Random springs in a harmonic zincblende lattice: the zero-point energy

Atoms of mass 1 (A) and 2 (B) on an infinite zincblende lattice of A and B atoms move in three dimensions. A spring along the unit vector d costs ½K(d·(x_i − x_j))², with K = 2 to first neighbours (2 springs per atom) and K = 1 to second neighbours (6 springs per atom). Independently, with probability 1/2, each spring has its stiffness multiplied by 3.
Bound the quantum ground-state energy per atom, e, with ħ = 1.

Bounds and ranges, including those in percent, are rounded outwards (lower ends down, upper ends up). Gaps and other percentages come from the printed bounds.

Let ξ = 1 or 3 be the factor on a spring's stiffness, so that ξ_k = ⟨ξᵏ⟩ = 2, 5, 14, 41. With D the force-constant matrix in mass-weighted coordinates, e = ½ tr √D per atom. This is 3.1937 to 3.1947 if every ξ = 1, and 5.5317 to 5.5333 if every ξ = 3. It is jointly concave in the ξ's and, as a trace norm, jointly convex in their square roots. By Jensen's inequality, the uniform crystal with ξ = 2 gives e ≤ 4.518, and that with ξ = 1.866 ≤ ⟨√ξ⟩² gives e ≥ 4.362. The latter is also the energy of two pure domains, up to rounding.

At most μ₀ = 3 modes per atom can have ω > 0. The moments μ_k = tr Dᵏ per atom are sums over closed walks on the springs. Staying on one has the weight K(1/m_i + 1/m_j), and stepping to another at the same atom ±K/m times the cosine of their angle. Using one spring j times brings a factor ξ_j:
μ₁ = 15ξ₁ = 30
μ₂ = 33ξ₂ + (395/6)ξ₁² = 1285/3
μ₃ = 81ξ₃ + (879/2)ξ₁ξ₂ + (1807/8)ξ₁³ = 7336
μ₄ = 213ξ₄ + 1418ξ₁ξ₃ + (302899/432)ξ₂² + (702965/216)ξ₁²ξ₂ + (437317/864)ξ₁⁴ = 60114395/432

Now 2e sums ω over the modes, and μ_k sums ω²ᵏ. By Hölder's inequality, e ≤ ½√(μ₀μ₁) ≤ 4.744 and e ≥ ½√(μ₁³/μ₂) ≥ 3.969. Polynomials that are nonnegative for ω ≥ 0 and have no odd power beyond ω, summed over the modes, do better:
(ω − 2)²(ω − 4)²(ω² + 12ω + 44) = ω⁶ − 48ω⁴ + 1200ω² − 3456ω + 2816 ≥ 0, so 6912e ≤ 2816μ₀ + 1200μ₁ − 48μ₂ + μ₃, or e ≤ 4.518.
ω(ω − 3)²(ω − 5)²(79ω³ + 1264ω² + 7201ω + 15360) = 79ω⁸ − 5597ω⁶ + 145549ω⁴ − 2066175ω² + 3456000ω ≥ 0, so 6912000e ≥ 2066175μ₁ − 145549μ₂ + 5597μ₃ − 79μ₄, or e ≥ 4.298.

Such polynomials with n double roots need the moments up to μ_2n, and the best roots are Gauss nodes. The moments are exact, from an expansion in the fluctuations of ξ with the listed number of terms.
n | μ_2n/μ_(2n−1) | terms | e ≥ | e ≤ | gap/upper bound | seconds from n − 1 to n
2 | 19.0 | 12570 | 4.327 | 4.503 | 3.9% | 0.04
3 | 21.1 | 320910 | 4.413 | 4.474 | 1.4% | 0.9
In all, 4.413 ≤ e ≤ 4.474.

The random mixture lies 1.1% to 2.6% above two pure domains. At other probabilities, with n = 3 or the domains for the lower bound:
probability | μ₁ | μ₂ | e ≥ | e ≤ | excess over domains
0.1 | 18 | 154.2 | 3.427 (domains) | 3.476 | at most 1.5%
0.25 | 22.5 | 247.125 | 3.803 | 3.867 | 0.6% to 2.4%
0.75 | 37.5 | 15419/24 | 4.977 | 5.029 | 0.5% to 1.7%
0.9 | 42 | 11801/15 | 5.297 (domains) | 5.342 | at most 0.84%